22 spin-polarized electrons on Haldane's sphere at 2l = 41 with softened Coulomb repulsion in the n = 2 level

N = 22 spin-polarized electrons share the 42 orbitals of one Landau level on a sphere, a finite shell with l = 41/2. That is the value 2l = 2 N − 3 of the Moore–Read ν = 1/2 state. With n_m the number of pairs of angular momentum 2l − m (m odd), and Haldane's pseudopotentials V_m as coefficients,
H = 0.283 n₁ + 0.2512 n₃ + 0.2249 n₅ + 0.203 n₇ + 0.186 n₉ + 0.1727 n₁₁ + 0.1624 n₁₃ + 0.1541 n₁₅ + 0.1474 n₁₇ + 0.1419 n₁₉ + 0.1374 n₂₁ + 0.1336 n₂₃ + 0.1305 n₂₅ + 0.1279 n₂₇ + 0.1257 n₂₉ + 0.124 n₃₁ + 0.1226 n₃₃ + 0.1215 n₃₅ + 0.1208 n₃₇ + 0.1203 n₃₉ + 0.1201 n₄₁.
These are the rounded values for 1/√(r² + 4) (in units of e²/εℓ) in the n = 2 Landau level, with r the chord in magnetic lengths ℓ and radius √(37/2). There is no neutralizing background. Bound the ground-state energy E.

Bounds are rounded outwards (lower ones down, upper ones up), and the certificate's constant down. Gaps come from the printed numbers.

The 21 numbers n_m ≥ 0 sum to 231. Spread evenly over the pair states they give 41.896, the mean energy of all 5.1×10¹¹ states. The occupations 111100000000001111111111111100000000001111 of the L_z orbitals give E ≤ 41.307. An unrestricted determinant (1 s) gives E ≤ 41.291. Gaps to the best upper bound are given as shares of the 0.605 gained below that mean.

Minimizing ⟨H⟩ over mean n_m, under conditions that every state obeys, bounds E from below. The rank-k density multipole has the square G_k = 22 + 2 Σ R_k(m) n_m ≥ 0, where the 6j symbol in R_k(m) = 42(−1)^m{41/2 41/2 41−m; 41/2 41/2 k} makes it a polynomial in x = (41 − m)(42 − m)/881.5 − 1: R₁ = x, R₂ = (5289 x² + 6 x − 1763)/3520. The 20 holes form h_m = n_m − (1/21) w_m ≥ 0 pairs in a channel of w_m states, so n₁ ≥ 27/7, n₃ ≥ 11/3, n₅ ≥ 73/21 and so on.
With G₁ alone, the minimum 38.069 has n₁₁ ≈ 53.88 and n₁₃ ≈ 177.12, where R₁ ≈ 0.055, −0.079 and G₁ = 0. Dually, with rounded multipliers, every V_m ≥ 0.1684 + 0.0769 R₁, and Σ R_k n_m ≥ −11, so E ≥ 231·0.1684 − 11·0.0769 ≥ 38.054.
With G₁ and G₂ alone, the minimum 40.482 has n₇ ≈ 73.78, n₉ ≈ 100.50 and n₄₁ ≈ 56.72, where R₂ ≈ −0.316, −0.442, 1.000 and G₁ = G₂ = 0. Dually, again with rounded multipliers, every V_m ≥ 0.1808 + 0.0887 R₁ + 0.0280 R₂, so E ≥ 231·0.1808 − 11·0.1167 ≥ 40.481.
With G₁, …, G₃ alone, the minimum 41.129 has n₁ ≈ 36.68, n₉ ≈ 7.16, n₁₁ ≈ 125.35 and n₂₉ ≈ 61.82, where R₃ ≈ 0.311, −0.281, −0.085, −0.157 and G₁ = G₂ = G₃ = 0.
With G₁, …, G₆ alone, the minimum 41.143 has n₁ ≈ 30.64, n₉ ≈ 113.47, n₂₃ ≈ 61.20, n₂₉ ≈ 18.77 and n₄₁ ≈ 6.92, where R₆ ≈ −0.384, −0.067, 0.152, −0.416, 1.000 and G₁ = G₂ = G₃ = G₆ = 0.
Each row gives the bound, and the multipole that its minimum violates most, both from unrounded n_m.
conditions | E ≥ | gap | worst multipole | time
G_k, k ≤ 1 | 38.069 | 533% | G₂ = −206 | <1 ms
G_k, k ≤ 2 | 40.482 | 134% | G₃ = −210 | 1 ms
G_k, k ≤ 3 | 41.129 | 27% | G₆ = −131 | 1 ms
G_k, k ≤ 4 | 41.129 | 27% | G₆ = −131 | 2 ms
G_k, k ≤ 5 | 41.129 | 27% | G₆ = −131 | 2 ms
G_k, k ≤ 6 | 41.143 | 24% | G₇ = −115 | 2 ms
G_k, k ≤ 8 | 41.175 | 19% | G₉ = −75 | 3 ms
G_k, k ≤ 10 | 41.181 | 18% | G₂₁ = −47 | 6 ms
G_k, k ≤ 12 | 41.181 | 18% | G₂₁ = −47 | 8 ms
G_k, k ≤ 16 | 41.181 | 18% | G₂₁ = −49 | 10 ms
G_k, k ≤ 20 | 41.181 | 18% | G₂₁ = −49 | 30 ms
G_k, k ≤ 28 | 41.183 | 18% | G₃₁ = −4.1 | 60 ms
G_k, k ≤ 41 | 41.183 | 18% | all ≥ 0 | 0.1 s
all G_k, holes | 41.183 | 18% | all ≥ 0 | 0.1 s
Onsager's choice, subtracting the potential's own multipole expansion, gives 41.163 (gap 21%).

A rounded certificate for the full linear program subtracts
0.04514 G₁ + 0.01614 G₂ + 0.00339 G₃ + 0.00002 G₅ + 0.00046 G₆ + 0.00052 G₇ + 0.00031 G₈ + 0.00008 G₉ + 0.00002 G₁₄ + 0.00002 G₁₅ + 0.00002 G₂₀ + 0.00006 G₂₁ + 0.00001 G₃₁ + 0.00003 G₃₂ + 0.00005 h₅ + 0.00002 h₉ + 0.00003 h₁₉ + 0.00004 h₂₅ + 0.00004 h₄₁
from H, leaving the constant −1.456476 and pair energies ≥ 0.184577. So E ≥ 231·0.184577 − 1.456476 ≥ 41.180. The best trial state's excess of 0.111 over that sits, by unrounded values, in G₁ (37%), G₂ (34%), G₃ (12%), G₇ (4%) and G₆ (3%), with the other 10% in smaller terms. The unrounded certificate, which isn't printed, proves the stronger 41.183.

For cubic O, O†O + OO† has no three-body part, so it constrains the n_m too. Its positivity for O = a†a†a† (T1: 57 blocks up to 7×7, 0.1 s) gives 41.188 (gap 17%). Adding O = a†a†a (T2: 61 blocks up to 21×21, 0.3 s) gives 41.208 (gap 14%). In all, 41.208 ≤ E ≤ 41.291, with the lower bound from the run with T2, whose own certificate isn't printed.

The mean n_m for m ≤ 19 at each optimum, and the structure factor from all the unrounded n_m (uncertified):
m | x | spread evenly | linear program | + T1, T2 | best trial
1 | 0.86 | 21.73 | 26.11 | 19.85 | 20.52
3 | 0.68 | 20.66 | 9.61 | 12.78 | 15.77
5 | 0.51 | 19.59 | 3.48 | 18.08 | 16.50
7 | 0.35 | 18.51 | 36.25 | 23.93 | 19.29
9 | 0.20 | 17.44 | 3.10 | 21.39 | 20.61
11 | 0.06 | 16.37 | 37.07 | 19.25 | 20.16
13 | −0.08 | 15.29 | 17.42 | 16.31 | 18.13
15 | −0.20 | 14.22 | 22.73 | 13.78 | 15.56
17 | −0.32 | 13.15 | 16.05 | 11.81 | 13.24
19 | −0.43 | 12.07 | 2.14 | 10.64 | 11.15
G_k/22 for k = 1, …, 12, linear program: 0, 0, 0, 3.21, 0, 0, 0, 0, 0, 0.11, 1.32, 0.77.
+ T1, T2: 0.00, 0.01, 0.09, 1.09, 1.19, 0.42, 0.29, 0.27, 0.38, 0.54, 0.63, 0.64.
Best trial: 0.04, 0.11, 0.18, 1.48, 0.50, 0.36, 0.37, 0.44, 0.51, 0.50, 0.53, 0.56.

Adding ⟨H⟩ ≤ 41.291 and extremizing each quantity proves that every ground state has 9.42 ≤ ⟨n₁⟩ ≤ 24.60, 9.75 ≤ ⟨n₃⟩ ≤ 33.81, 1.01 ≤ ⟨G₄⟩ ≤ 49.80 and G₁ ≤ 1.83. As L(L + 1) = 440.75 G₁, its angular momentum is L ≤ 27, out of a possible 220.